BN¹¹⁺ at a bond length of 0.6: finding a lower bound with a short, complete proof

An electron moves around two fixed nuclei on the z axis: A, of charge 7, at z = −0.3, and B, of charge 5, at z = 0.3. Its distances are a from A and b from B. E is the ground-state energy. In atomic units, without the constant Coulomb energy between A and B,
  H = −∇²/2 + V, with V = −7/a − 5/b.
A large variational calculation gives a computed E, which guides the searches but is not used in the proofs. The task is to prove a lower bound without a basis set, and to find an upper bound.

Use the prolate spheroidal coordinates λ = 5(a + b)/3 and μ = 5(a − b)/3, and let p = λ² − μ², so that λ ≥ 1, −1 ≤ μ ≤ 1 and V = 20μ/(3p) − 40λ/p. The lowest state is unique and has no nodes, so it is a function of λ and μ. With Δ = ∇²,
  |∇λ|² = 100(λ² − 1)/(9p), |∇μ|² = 100(1 − μ²)/(9p), ∇λ·∇μ = 0, Δλ = 200λ/(9p), Δμ = −200μ/(9p).

The local energy of φ = exp(−S) is
  W = Hφ/φ = V + ΔS/2 − |∇S|²/2.
For any state ψ of this form, integration by parts gives ⟨ψ|H − W|ψ⟩ = ∫|∇ψ − ψ∇φ/φ|²/2 ≥ 0, so E ≥ inf W (Barta's inequality). Here S must be finite inside the region. It may have cusps, but no kink across a surface, which would add a delta function to W. To be checked by hand, the proof must be short, so allow at most 25 terms in the numerator of W minus a constant, as one fraction in λ and μ. Limits are for ε → 0⁺. Proved bounds are rounded outwards, the window comes from the printed bounds, and its percentage is rounded up.

A beam search adds simple terms to S one at a time, within that limit, with constants sized from the variational calculation. At each step it keeps up to three forms of S, judged by their gap to the computed E and the length of the numerator, and in all it tries about 70. The steps below retrace the start of the winning form, and show in hindsight that all but the last fall short of the final bound. Each new term is compared with others that are picked afterwards, from those that do clearly worse, or from the best few of those that are too long for the search.

Start with S = αλ + βμ, for which
  W = −50α²(λ² − 1)/(9p) − 50β²(1 − μ²)/(9p) + 20(5α − 18)λ/(9p) + 20(3 − 5β)μ/(9p).
A search over simple configurations finds a few that bound inf W from above.
  At λ = 1 + ε, μ = −1 (at A), εW tends to C₁ = 50α/9 + 50β/9 − 70/3, which must not be negative.
  At λ = 1, μ = 1 − ε (at B), εW tends to C₂ = 50α/9 − 50β/9 − 50/3, which must not be negative.
  At λ = 1.5, μ = 1 (on the axis, 0.15 from B), W is W₁ = −50α²/9 + 40α/3 − 80β/9 − 128/3.
So inf W ≤ W₁ + 13C₁/5 + C₂ = −50α²/9 + 100α/3 − 120 = −70 − 50(α − 3)²/9. Whatever the coefficients, that is at most −70.

Some candidates for a term γf, with all the coefficients optimized (computed):
  f | terms in the numerator | best γ | inf W
  μ³ | 8 | no gain (meaning under about 1% of what is left to gain)
  μ/(0.5 + λ) | 17 | no gain
  ln(2 + μ) | 11 | 4.4 | −40
  μ²/(1 + μ²) | 21 | −2.2 | −41
Another candidate within the limit, μ²/(3 + λ), does better at this step. But the winning form has f = ln(2 + μ), for which Δf = (100(μ² − 1)/(2 + μ)² − 200μ/(2 + μ))/(9p), so that S = αλ + βμ + γ ln(2 + μ) and
  W = −50α²(λ² − 1)/(9p) + 20(5α − 18)λ/(9p) + 20(3 − 5β)μ/(9p) − 100γμ/(9p(2 + μ)) − 50γ(1 − μ²)/(9p(2 + μ)²) − 50(1 − μ²)(β + γ/(2 + μ))²/(9p).
A search over simple configurations finds a few that bound inf W from above.
  At λ = 1 + ε, μ = 1 (at B), εW tends to C₁ = 50α/9 − 50β/9 − 50γ/27 − 50/3, which must not be negative.
  At λ = 1.25, μ = −0.75 (0.15 from A), W is W₁ = −25α²/8 − 175β²/72 − 35βγ/9 − 14γ²/9 + 125α/9 + 25β/3 + 46γ/9 − 55.
So inf W ≤ W₁ + 3C₁/5 = −25α²/8 − 175β²/72 − 35βγ/9 − 14γ²/9 + 155α/9 + 5β + 4γ − 65 = −21943/567 − (45α − 124)²/648 − (35β + 28γ − 36)²/504. Whatever the coefficients, that is at most −38.7.

Some candidates for a term δf, with all the coefficients optimized (computed):
  f | terms in the numerator | best δ | inf W
  λμ | 14 | no gain
  ln(λ) | 17 | −0.10 | −39.9
  λμ² | 20 | −0.21 | −38.9
  μ⁴/λ² | 33 | no gain
  μ²/(3 + λ) | 38 | −3.6 | −35.9
  μ³ | 15 | −0.64 | −34.7
The winning form has f = μ³, for which Δf = 200(μ − 2μ³)/(3p), so that S = αλ + βμ + γ ln(2 + μ) + δμ³.
The winning form has one more term, ln(2 − μ²), which raises inf W to about −33.62 (computed). But no short proof is found beyond this step, so stop here.
This step's optimum has α ≈ 2.27, β ≈ −1.54, γ ≈ 5.66 and δ ≈ −0.644. To leave room to round the coefficients, aim for E ≥ −34.8. No short proof of that is found, nor of E ≥ −35, so settle for E ≥ −36. The best bound proved along the way is E ≥ −34.8, with S = 34λ/15 − 8μ/5 + 86 ln(2 + μ)/15 − 2μ³/3, but its proof is not short enough to check by hand.

Round the coefficients to fractions one at a time, optimizing the rest again. Repeat with larger denominators, and keep the shortest proof found. With S = 7λ/3 − 4μ/3 + 5 ln(2 + μ) − μ³/2,
  p(V + 36) = 36λ² − 40λ + 20μ/3 − 36μ²
  pΔS/2 = 700λ/27 − 50μ/27 + 100μ³/3 − 500μ/(9(2 + μ)) − 250/(9(2 + μ)²) + 250μ²/(9(2 + μ)²)
  p|∇S|²/2 = 2450(λ² − 1)/81 + 50(1 − μ²)(−4/3 − 3μ²/2 + 5/(2 + μ))²/9
The variables separate, as p(W + 36) = F + G with
  F = 2450/81 − 380λ/27 + 466λ²/81
  G = 130μ/27 − 36μ² + 100μ³/3 − 500μ/(9(2 + μ)) − 250/(9(2 + μ)²) + 250μ²/(9(2 + μ)²) − 50(1 − μ²)(−4/3 − 3μ²/2 + 5/(2 + μ))²/9
Numerically, F is lowest near λ = 1.22, at 21.64, and G near μ = −0.86, at −21.09. As p > 0, it is enough to prove F ≥ 21.4 and G ≥ −21.4.
Clearing the denominators of F,
  N = 405(F − 21.4) = 3583 − 5700λ + 2330λ²
Put λ = 1 + w, with w ≥ 0. Then
  N = 213 − 1040w + 2330w²
Rounding each coefficient down gives N ≥ 10Q, where
  Q = 21 − 110w + 230w²
    Its terms come closest to cancelling near w = 0.3, so try simple squares, including some that are small there, and choose among them by linear programming:
    = 4(2 − 7w)² + 5 + 2w + 34w²
Clearing the denominators of G,
  M = 810(21.4 + G)(2 + μ)² = 22336 + 22936μ − 26706μ² − 37240μ³ − 34660μ⁴ − 9000μ⁵ + 48375μ⁶ + 40500μ⁷ + 10125μ⁸
Put μ = 2v − 1, with 0 ≤ v ≤ 1. Then
  M = 2274 − 58964v + 502716v² − 844800v³ + 435440v⁴ − 504000v⁵ + 3096000v⁶ − 5184000v⁷ + 2592000v⁸
    Its terms come closest to cancelling near v = 0.92, so try simple squares, including some that are small there, and choose among them by linear programming:
    = 1000v³(3 + 20v³ + 3v⁴)(6 − 7v)² + 63(6 − 79v + 84v²)² + (1 − v)²(6 + 772v + 17567v² + 38945v³ + 56235v⁵ + 1156000v⁶) + v²(1 − v)⁵(30000 + 28753v + 147000v²) + 1290v⁵ + 1753v⁸
In the final forms, every term is a product of squares and of factors that are nonnegative in the allowed ranges, so W ≥ −36 everywhere, and E ≥ −36.

For an upper bound, try ψ = P exp(−S), with S = αλ and P a polynomial. With the parameters optimized (computed), a constant polynomial gives −27.96. Add up to three more terms, one at a time, for as long as each closes at least 5% of the gap to the computed E and leaves the working short.
For the first of them, 10 candidates are tried. The best, and a few of those that do clearly worse, would give:
  μ²: −30.03
  μ⁴: −29.71
  λμ²: −29.96
Keep μ².
The other nine are tried for the next term, and are listed in the same way:
  λ²μ²: −30.03
  λμ²: −30.03
  μ: −32.63
Keep μ.
The other eight are tried for the next term, and are listed in the same way:
  λ³: −32.63
  μ³: −33.09
  λ²μ²: −32.63
Keep μ³.

Take S = 9λ/4 and P = 3 + 7μ² − 4μ − 4μ³. By the variational principle E ≤ ⟨WP² + |∇P|²/2⟩/⟨P²⟩, where ⟨X⟩ is the mean of X with weight exp(−2S). Here
  W = V + ΔS/2 − |∇S|²/2 = 5(135 − 72λ + 32μ − 135λ²)/(24p)
  P² = 9 − 24μ + 58μ² − 80μ³ + 81μ⁴ − 56μ⁵ + 16μ⁶
  |∇P|²/2 = 200(4 − 28μ + 69μ² − 56μ³ − 37μ⁴ + 84μ⁵ − 36μ⁶)/(9p)
The volume element is proportional to λ² − μ², with μ from −1 to 1 and λ from 1 to ∞. Every integrand is then a polynomial times exp(−kλ), and the integrals Aₙ of λⁿ exp(−kλ) obey Aₙ = A₀ + nAₙ₋₁/k.
With the exact means, ⟨P²⟩ ≈ 36.617 and ⟨WP² + |∇P|²/2⟩ ≈ −1211.4, which proves E ≤ −33.08.

Together, −36 ≤ E ≤ −33.08, a window of 2.92. The continuum starts at 0, so the state is bound, and the window is at most 8.9% of its binding energy.